Bound states of a waveguide dead end with one lead

· · · · A ·
· · · B C D
· · E F · ·
· G H · · ·
← I · · · ·

A to I are unit squares. The arrow continues its row or column to infinity. With hard walls, bound the eigenvalues λₙ of −∇² below the continuum.

Bounds are rounded outwards (lower ones down, upper ones up). Gaps and binding energies come from the printed numbers.

The lead is 1 wide, so the continuum's edge is π² = 9.869604. Hersch's method gives each shared border its own number p, and adds p∫ψ² over that border to the energy on one side and −p∫ψ² on the other, which changes nothing in total. Each piece then separates into intervals with these Robin coefficients at their ends (∞ at walls), and λ₁ is at least the lowest piece's level. The table gives each interval's two coefficients and its ground state, with rounded constants and coordinates measured within the piece, and adds up the exact levels, each rounded down.

piece | x ends: ground state | y ends: ground state | level ≥
A | (∞, ∞): sin(πx) | (−2.1, ∞): sinh(2.03(1−y)) | 9.86 − 4.12 = 5.74
B | (∞, 0.6): sin(1.88x) | (−0.3, ∞): sin(1.35(1−y)) | 3.53 + 1.82 = 5.35
C | (−0.6, 2.1): sin(0.399(1−x) + 0.19) | (∞, 2.1): sin(2.31y) | 0.15 + 5.33 = 5.48
D | (−2.1, ∞): sinh(2.03(1−x)) | (∞, ∞): sin(πy) | −4.12 + 9.86 = 5.74
E | (∞, 0): sin(πx/2) | (0.2, ∞): sin(1.69(1−y)) | 2.46 + 2.85 = 5.31
F | (0, ∞): cos(πx/2) | (∞, 0.3): sin(1.74y) | 2.46 + 3.03 = 5.49
G | (∞, −0.5): sin(1.17x) | (1, ∞): sin(2.03(1−y)) | 1.35 + 4.11 = 5.46
H | (0.5, ∞): sin(1.84(1−x)) | (∞, −0.2): sin(1.43y) | 3.37 + 2.05 = 5.42
I | (2.11, ∞): sin(2.31(1−x)) | (∞, −1): y | 5.33

The lead at I, with p = −2.11, has π² − 2.11² ≥ 5.41. So λ₁ ≥ 5.31.

Cutting off a lead 1.5 widths down with a Robin wall of coefficient κ leaves a tail that costs at least its threshold minus κ². So λₙ is at least the smaller of that and the cut region's n-th level, which finite elements bound by Lehmann–Goerisch. The same functions, with tails that decay at the rate κ, give upper bounds. Binding is the edge minus the upper bound.

n | κ | lower | upper | binding/edge | gap/binding
1 | 1.545 | 7.47963 | 7.47990 | 24.2% | 0.011%
2 | 1.371 | 7.98808 | 7.98855 | 19.1% | 0.025%
3 | 0.9524 | 8.96194 | 8.96226 | 9.19% | 0.035%

Neumann cuts at the arrows' tails leave level 4 at or above 10.26, so exactly three levels lie below the edge. The maps give the trial probabilities in percent (uncertified), with the sign of ψ, or ± where both signs matter.

n = 1, with under 1% in the lead:
 ·  ·  ·  5  ·
 ·  · 21 31  3
 · 11 16  ·  ·
 4  7  ·  ·  ·
 2  ·  ·  ·  ·

n = 2, with 3% in the lead:
  ·   ·   ·  −4   ·
  ·   ·  −4 −18  −2
  · +10  +1   ·   ·
+23 +22   ·   ·   ·
+13   ·   ·   ·   ·

n = 3, with 10% in the lead:
  ·   ·   ·  +3   ·
  ·   ·  −3 +12  +3
  · −17 −18   ·   ·
+11  ±2   ·   ·   ·
+21   ·   ·   ·   ·